Local energies for Rydberg atoms with blockade on a ring of eight sites

The bonds ⟨ij⟩ are 1–2, 1–8, 2–3, 3–4, 4–5, 5–6, 6–7, 7–8. Each atom is 0 or 1 (excited, at energy δ), and bonded atoms are never both excited. Each allowed flip has amplitude −g. Enclose the lowest eigenvalue E₀ for
  (a) g = 1; δ = 1
  (b) g = 3; δ = −4

Bounds are rounded outwards (lower ones down, upper ones up). Percentages come from the rounded numbers as printed.

(a) No off-diagonal element is positive, so by Perron–Frobenius some ground state is nonnegative and has every symmetry. Up to the site permutations (1 2 3 4 5 6 7 8) and (1 3)(4 8)(5 7), the amplitudes (with their weights) are ψ₁ on 00000000 (1), ψ₂ on 10000000 (8), ψ₃ on 10100000 (8), ψ₄ on 10010000 (8), ψ₅ on 10001000 (4), ψ₆ on 10101000 (8), ψ₇ on 10100100 (8), ψ₈ on 10101010 (2). The weight w counts the configurations that share an amplitude. H is symmetric for the squared norm Σ wψ², and ⟨H⟩ = Σ wψ(Hψ)/Σ wψ². On the amplitudes, H acts as
  (Hψ)₁ = −8ψ₂
  (Hψ)₂ = −ψ₁ + ψ₂ − 2ψ₃ − 2ψ₄ − ψ₅
  (Hψ)₃ = −2ψ₂ + 2ψ₃ − 2ψ₆ − ψ₇
  (Hψ)₄ = −2ψ₂ + 2ψ₄ − 2ψ₇
  (Hψ)₅ = −2ψ₂ + 2ψ₅ − 2ψ₆
  (Hψ)₆ = −2ψ₃ − ψ₅ + 3ψ₆ − ψ₈
  (Hψ)₇ = −ψ₃ − 2ψ₄ + 3ψ₇
  (Hψ)₈ = −4ψ₆ + 4ψ₈
The row sums are −8, −5, −3, −2, −2, −1, 0, 0, so E₀ ≥ −8 (Gershgorin).

For any positive ψ, the lowest level is a weighted average of the entry-by-entry ratios Hψ/ψ, as the overlap of ψ with that nonnegative ground state shows. So the least ratio is a lower bound (Barta), while ⟨H⟩ is an upper bound. ψ = (6, 3, 2, 2, 2, 1, 1, 1) gives Hψ = (−24, −13, −5, −4, −4, −4, −3, 0), with ratios of about −4, −4.33, −2.5, −2, −2, −4, −3, 0. The least gives E₀ ≥ −13/3 ≥ −4.3334, and ⟨H⟩ = (−144 − 312 − 80 − 64 − 32 − 32 − 24)/(36 + 72 + 32 + 32 + 16 + 8 + 8 + 2) = −344/103 ≤ −3.3398.

ψ = (20, 9, 5, 4, 5, 3, 2, 2) gives Hψ = (−72, −34, −16, −14, −14, −8, −7, −4), with ratios of about −3.6, −3.78, −3.2, −3.5, −2.8, −2.67, −3.5, −2. The least gives E₀ ≥ −34/9 ≥ −3.7778, and ⟨H⟩ = (−1440 − 2448 − 640 − 448 − 280 − 192 − 112 − 16)/(400 + 648 + 200 + 128 + 100 + 72 + 32 + 8) = −1394/397 ≤ −3.5113.

Hence −3.7778 ≤ E₀ ≤ −3.5113, a gap of 7.6% of the trial energy's depth below the best unsymmetrized configuration (at 0). Numerically (uncertified) E₀ ≈ −3.5417, so the lower bound has 89% of the slack.

(b) Now
  (Hψ)₁ = −24ψ₂
  (Hψ)₂ = −3ψ₁ − 4ψ₂ − 6ψ₃ − 6ψ₄ − 3ψ₅
  (Hψ)₃ = −6ψ₂ − 8ψ₃ − 6ψ₆ − 3ψ₇
  (Hψ)₄ = −6ψ₂ − 8ψ₄ − 6ψ₇
  (Hψ)₅ = −6ψ₂ − 8ψ₅ − 6ψ₆
  (Hψ)₆ = −6ψ₃ − 3ψ₅ − 12ψ₆ − 3ψ₈
  (Hψ)₇ = −3ψ₃ − 6ψ₄ − 12ψ₇
  (Hψ)₈ = −12ψ₆ − 16ψ₈
The row sums are −24, −22, −23, −20, −20, −24, −21, −28, so E₀ ≥ −28.

ψ = (3, 3, 3, 2, 3, 4, 2, 6) gives Hψ = (−72, −60, −72, −46, −66, −93, −45, −144), with ratios −24, −20, −24, −23, −22, −23.25, −22.5, −24. The least gives E₀ ≥ −24, and ⟨H⟩ = (−216 − 1440 − 1728 − 736 − 792 − 2976 − 720 − 1728)/(9 + 72 + 72 + 32 + 36 + 128 + 32 + 72) ≤ −22.8167.

ψ = (7, 6, 7, 4, 7, 10, 4, 17) gives Hψ = (−144, −132, −164, −92, −152, −234, −93, −392), with ratios of about −20.57, −22, −23.43, −23, −21.71, −23.4, −23.25, −23.06. The least gives E₀ ≥ −164/7 ≥ −23.4286, and ⟨H⟩ = (−1008 − 6336 − 9184 − 2944 − 4256 − 18720 − 2976 − 13328)/(49 + 288 + 392 + 128 + 196 + 800 + 128 + 578) ≤ −22.9589.

Hence −23.4286 ≤ E₀ ≤ −22.9589, a gap of 6.7% of the trial energy's depth below the best unsymmetrized configuration (at −16). Numerically E₀ ≈ −23.0002, so the lower bound has 91% of the slack.